Lower bounds from smaller clusters, for p π⁺ d̄ μ⁻

Four point charges move in continuous three-dimensional space, with H = Σ pᵢ²/2mᵢ + Σᵢ<ⱼ qᵢqⱼ/rᵢⱼ and ħ = 1. Particles 1 to 4 are d̄, p, π⁺, μ⁻, with charges −1, +1, +1, −1 and masses 17.75, 8.88, 1.321, 1 in muon masses, so that energies are in muonic hartree. Only Coulomb forces act, and nothing decays. E is the bottom of the spectrum, at zero total momentum. Labels such as 12 name groups of particles. Bound E by splitting H.

Bounds are rounded outwards (lower ones down, upper ones up), with the hydrogen molecules' inverse masses and each ν in the sums over pairs rounded down. Gaps, and percentages of them, come from the printed numbers.

If H is split into pieces, E is at least the sum of their ground energies. An attraction −g/r with kinetic energy νk²/2, where the momentum k is conjugate to the separation, has the ground energy −g²/(2ν). An isolated pair has ν = 1/mᵢ + 1/mⱼ:
attracting pairs | g | ν | energy alone
12 | 1 | 1/17.75 + 1/8.88 | −2.959
13 | 1 | 1/17.75 + 1/1.321 | −0.6147
24 | 1 | 1/8.88 + 1 | −0.4494
34 | 1 | 1/1.321 + 1 | −0.2846

Drop the repulsions (14, 23) and divide each particle's kinetic energy equally among its attractions. Rounded down, the pairs get ν₁₂ = 0.08447; ν₁₃ = 0.4066; ν₂₄ = 0.5563; ν₃₄ = 0.8785, so E ≥ −½[1/0.08447 + 1/0.4066 + 1/0.5563 + 1/0.8785] ≥ −8.617. Better, particle 1 gives all to 12; 2 gives all to 12; 3 gives 0.77 to 13 and 0.23 to 34; 4 gives 0.59 to 24 and 0.41 to 34. Then ν₁₂ = 0.1689; ν₁₃ = 0.5828; ν₂₄ = 0.59; ν₃₄ = 0.5841, and E ≥ −½[1/0.1689 + 1/0.5828 + 1/0.59 + 1/0.5841] ≥ −5.522.

At zero total momentum p₁ can be eliminated, and any combination Σcₙpₙ with cⱼ − cᵢ = 1 (and c₁ = 0) is conjugate to the separation of i and j. A semidefinite program picks
k₁₂ = p₂ + 0.289p₃ + 0.429p₄, ν₁₂ = 0.1679
k₁₃ = 0.02p₂ + p₃ + 0.221p₄, ν₁₃ = 0.634
k₂₄ = −0.03p₂ + 0.149p₃ + 0.97p₄, ν₂₄ = 0.735
k₃₄ = 0.005p₂ − 0.412p₃ + 0.588p₄, ν₃₄ = 0.872
To three decimals, Σνk² is 0.169p₂² + 0.812p₃² + 1.055p₄² + 0.112p₂·p₃ + 0.112p₂·p₄ + 0.112p₃·p₄, and twice the kinetic energy is 0.169p₂² + 0.813p₃² + 1.056p₄² + 0.113p₂·p₃ + 0.113p₂·p₄ + 0.113p₃·p₄. Unrounded, the latter minus the former is positive semidefinite. So E ≥ −½[1/0.1679 + 1/0.634 + 1/0.735 + 1/0.872] ≥ −5.021.

A triple can also keep part of a repulsion. Each takes a positive part of the kinetic form, which fixes its three ν (rounded here, with their shares of the isolated values; the rest of each is spent in triples that lack that pair). Its energy is at least inf (hφ)/φ for its Hamiltonian h and any φ > 0 (Barta). Here log φ is a polynomial of 255 terms in compactified distances, and Bernstein expansions verify the infimum. With optimized shares:
123: potential −0.51/r₁₂ − 0.9/r₁₃ + 0.89/r₂₃, with ν₁₂ = 0.08617 (51%), ν₁₃ = 0.28749 (35%), ν₂₃ = 0.16093 (19%). Its pair 12 alone would have −1.509, and the triple is above −1.5148.
124: potential −0.49/r₁₂ − 0.89/r₂₄ + 0.89/r₁₄, with ν₁₂ = 0.08279 (49%), ν₂₄ = 0.29862 (27%), ν₁₄ = 0.11578 (11%). Its pair 12 alone would have −1.450, and the triple is above −1.4533.
134: potential −0.1/r₁₃ − 0.41/r₃₄ + 0.11/r₁₄, with ν₁₃ = 0.2554 (31%), ν₃₄ = 0.7204 (41%), ν₁₄ = 0.1660 (16%). Its pair 34 alone would have −0.1167, and the triple is above −0.1169.
234: potential −0.11/r₂₄ − 0.59/r₃₄ + 0.11/r₂₃, with ν₂₄ = 0.4871 (44%), ν₃₄ = 1.0366 (59%), ν₂₃ = 0.1547 (18%). Its pair 34 alone would have −0.1679, and the triple is above −0.1682.
So E ≥ −1.5148 − 1.4533 − 0.1169 − 0.1682 ≥ −3.254.

Alternatively, keep all six forces. At each distance R of its nuclei, a hydrogen molecule's electrons lie above the clamped curve W(R), which includes 1/R and is bounded below separately. Let −ε(s) be the resulting lower bound on the nuclear motion sk²/2 + W, so that ε(0) = 1.1746. Reversing all charges, let 2 and 3 play the molecule's electrons, with an inverse mass of at least a = 0.1126, and keep only the relative motion of 1 and 4, whose inverse masses, rounded down, add up to ν = 1.05633. Scaling gives s = ν/a ≥ 9.3, and E ≥ −ε/a = −1.0118/0.1126 ≥ −8.986. Better, give a share θ of the whole potential to this molecule, with a = 0.1126, and the rest to a second, of opposite charges, in which 1 and 4 play the electrons, with inverse mass b = 0.05633. What is left lets the nuclei vibrate with s = (1.05633 − 2b)/a ≥ 8.3 and (0.8696 − 2a)/b ≥ 11. So E ≥ −1.0118θ²/a − 1.0118(1 − θ)²/b, whose maximum, near θ = 0.667, is at least −5.990. The value ε = 1.0118 isn't set by the well, but is all that is proved about W beyond R = 170.

From above, the separately calculated fragments 12 + 34 give E ≤ −3.244, which 200 correlated Gaussians don't improve. Relative to that energy:
pieces | E ≥ | gap | seconds
pairs, equal shares | −8.617 | 166% | –
pairs, tuned shares | −5.522 | 70% | –
pairs, mixed momenta | −5.021 | 55% | 0.05
triples | −3.254 | 0.31% | 67
one hydrogen molecule | −8.986 | 177% | –
two hydrogen molecules | −5.990 | 85% | –
Thus −3.254 ≤ E ≤ −3.244, from the row for triples. Triples close 99% of the gap that pairs leave.

The rest is uncertified. The triples' own trial energies add up to −3.244, so all of their gap could come from bounding them, and not from the splitting. With the repulsions dropped, the best triples would give about −4.95. The last column is the loss, relative to |E|, of the best splitting without that triple and its copies.
triple | loss without it
123 | 14%
124 | 11%
134 | under 0.5%
234 | under 0.5%